Squares of differential operators for a position-dependent mass

(a) On the line, with p = −i d/dx, let H = px²p + p² + 3x⁴ + 4x². Enclose E₀, the infimum of ⟨H⟩.
(b) As in (a), with H = 2px²p + p² + 3x⁴ + 4x².

Bounds are rounded outwards (lower ones down, upper ones up). Gaps and percentages come from the rounded numbers as printed.

(a) H is real, so take ψ real. Products are reduced by parts: ∫fψψ′ = −½∫f′ψ².

The squares
  3‖x²ψ − (5/18)ψ‖² = ⟨3x⁴ − (5/3)x² + 25/108⟩
  ‖xψ′‖² = ⟨px²p⟩
  ‖ψ′ + (7/3)xψ‖² = ⟨p² + (49/9)x² − 7/3⟩
  (2/9)‖xψ‖² = ⟨(2/9)x²⟩
add up to ⟨H − 227/108⟩, so E₀ ≥ 227/108 > 2.101.

Mixing xψ′ into the squares does better:
  3‖x²ψ + (13/24)xψ′ + (1/12)ψ‖² = ⟨(169/192)px²p + 3x⁴ − (35/8)x² − 11/96⟩
  (23/192)‖xψ′ + (10/23)ψ‖² = ⟨(23/192)px²p − 65/2208⟩
  ‖ψ′ + (23/8)xψ‖² = ⟨p² + (529/64)x² − 23/8⟩
  (7/64)‖xψ‖² = ⟨(7/64)x²⟩
These add up to ⟨H − 1111/368⟩, so E₀ ≥ 1111/368 > 3.019.

The state e^(−3x²/2) has ⟨px²p⟩ = 3/4, ⟨p²⟩ = 3/2, ⟨x⁴⟩ = 1/12 and ⟨x²⟩ = 1/6, so E₀ ≤ 3/4 + 3/2 + 1/4 + 2/3 = 19/6 < 3.167.

So 3.019 ≤ E₀ ≤ 3.167, a gap of 5.6% of the height above the least value of H's Weyl symbol (2.64). Numerically (uncertified) E₀ ≈ 3.1350. On the same scale the lower bounds 2.101 and 3.019 miss it by 39% and 4.4%, and the upper by 1.2%.

(b) The squares
  3‖x²ψ − (1/5)ψ‖² = ⟨3x⁴ − (6/5)x² + 3/25⟩
  2‖xψ′‖² = ⟨2px²p⟩
  ‖ψ′ + (11/5)xψ‖² = ⟨p² + (121/25)x² − 11/5⟩
  (9/25)‖xψ‖² = ⟨(9/25)x²⟩
add up to ⟨H − 52/25⟩, so E₀ ≥ 52/25 = 2.08.

Mixing xψ′ into the squares does better:
  3‖x²ψ + (19/24)xψ′ + (5/24)ψ‖² = ⟨(361/192)px²p + 3x⁴ − (47/8)x² − 35/96⟩
  (23/192)‖xψ′ + (1/23)ψ‖² = ⟨(23/192)px²p − 11/2208⟩
  ‖ψ′ + (25/8)xψ‖² = ⟨p² + (625/64)x² − 25/8⟩
  (7/64)‖xψ‖² = ⟨(7/64)x²⟩
These add up to ⟨H − 643/184⟩, so E₀ ≥ 643/184 > 3.49.

The state e^(−3x²/2) has ⟨px²p⟩ = 3/4, ⟨p²⟩ = 3/2, ⟨x⁴⟩ = 1/12 and ⟨x²⟩ = 1/6, so E₀ ≤ 3/2 + 3/2 + 1/4 + 2/3 = 47/12 < 3.92.

So 3.49 ≤ E₀ ≤ 3.92, a gap of 15% of the height above the least value of H's Weyl symbol (2.81). Numerically (uncertified) E₀ ≈ 3.814. On the same scale the lower bounds 2.08 and 3.49 miss it by 62% and 12%, and the upper by 3.8%.